The transverse-field Ising model on a pair of 7-rings joined through a linking site, at Γ = 3

With Pauli matrices on 15 sites, H = C − Γ Σ Xᵢ and C = Σ J ZᵢZⱼ over 16 bonds:
J = −1 on 1–2, 1–7, 1–15, 2–3, 3–4, 4–5, 5–6, 6–7, 8–9, 8–14, 8–15, 9–10, 10–11, 11–12, 12–13, 13–14
Bound the lowest energy E₀.

Bounds are rounded outwards (lower ones down, upper ones up), and the values g(b) are rounded down before they are summed. Errors come from the printed bounds.

C is least, −16, in 2 configurations, such as all up. So −16 − 15×3 = −61 ≤ E₀ ≤ −45, the energy with every X = 1. Give each site half of its bonds' energy, of size at most ½Σ|J|. Xᵢ anticommutes with that, so E₀ ≥ −13×√(3² + 1²) − 2×√(3² + 1.5²) ≥ −47.818.

No off-diagonal element is positive, so E₀ ≥ min Hψ/ψ over configurations, for any ψ > 0 (Barta). Take ψ = r^(C/2) with r = 0.8464. If flipping site i raises C by 2bᵢ, then Hψ/ψ = Σ g(bᵢ) with g(b) = −b/2 − 3×0.8464ᵇ, which is at least −3.32 at b = 3, −3.15 at 2, −3.04 at 1, −3 at 0, −3.045 at −1, −3.188 at −2, −3.448 at −3. The worst configuration at each value of C:
C | configurations | down spins of the worst | Hψ/ψ
−16 | 2 | {} | 2g(3) + 13g(2) ≥ −47.59
−14 | 4 | {1…7} | g(3) + 12g(2) + g(1) + g(0) ≥ −47.16
−12 | 86 | {3} | 2g(3) + 10g(2) + 2g(0) + g(−2) ≥ −47.328
−10 | 168 | {1} | g(3) + 10g(2) + 3g(0) + g(−3) ≥ −47.268
−8 | 1106 | {3,5} | 2g(3) + 8g(2) + 2g(0) + 3g(−2) ≥ −47.404
−6 | 2044 | {1,3} | g(3) + 8g(2) + 3g(0) + 2g(−2) + g(−3) ≥ −47.344
−4 | 3990 | {2,4,6} | g(3) + 7g(2) + g(1) + g(0) + 5g(−2) ≥ −47.35
−2 | 5936 | {1,3,5} | g(3) + 6g(2) + 3g(0) + 4g(−2) + g(−3) ≥ −47.42
0 | 6006 | {1,3,8} | 6g(2) + 4g(0) + 3g(−2) + 2g(−3) ≥ −47.36
2 | 6076 | {1,3,5,10} | g(3) + 3g(2) + 5g(0) + 5g(−2) + g(−3) ≥ −47.158
4 | 4018 | {1,3,5,8} | 4g(2) + 4g(0) + 5g(−2) + 2g(−3) ≥ −47.436
6 | 1960 | {1,3,5,10,12} | g(3) + g(2) + 5g(0) + 7g(−2) + g(−3) ≥ −47.234
8 | 1078 | {1,3,5,8,10} | 2g(2) + 4g(0) + 7g(−2) + 2g(−3) ≥ −47.512
10 | 196 | {2,4,6,8,10,12} | g(1) + 4g(0) + 9g(−2) + g(−3) ≥ −47.18
12 | 98 | {1,3,5,8,10,12} | 4g(0) + 9g(−2) + 2g(−3) ≥ −47.588
So Barta's bound is E₀ ≥ −47.59.

The eigenvector certifies −46.34721 ≤ E₀ ≤ −46.34720. It has mean X ≈ 0.97, and weight ≈ 0.00095 on the 2 minima of C. Optimized Barta and Rayleigh bounds, with sizes counted after symmetry, and errors from that upper end relative to the 1.3472 that it gains below −45:
  log ψ ∝ C (1 parameter): −47.581 (92%) and −46.335 (0.91%)
  a weight per bond (5 parameters): −47.526 (88%) and −46.335 (0.91%)
  + ZᵢZⱼ at distance 2 (11 parameters, 0.3 s): −46.559 (16%) and −46.34667 (0.039%)
  + all ZᵢZⱼ (26 parameters, 0.9 s): −46.393 (3.4%) and −46.34718 (<0.01%)
  + any function of each bᵢ (27 parameters, 1 s): −46.372 (1.8%) and −46.34720 (<0.01%)
Minimizing ⟨H⟩ subject only to ⟨O†O⟩ ≥ 0 needs no enumeration. It gives −46.372 (1.8%; 83 moments) with O spanned by 1 and single Paulis, −46.372 (1.8%; 153 moments) with bond ZZ too and −46.34743 (0.017%; 807 moments, 1 s) with all bond strings.

The two simple lower bounds at other fields, each retuned:
Γ | anticommutation ≥ | r | Barta ≥ | E₀ ≤
0.25 | −16.45 | 0.376 | −16.49 | −16.22
1 | −22.00 | 0.638 | −21.82 | −19.81
10 | −150.88 | 0.951 | −150.78 | −150.40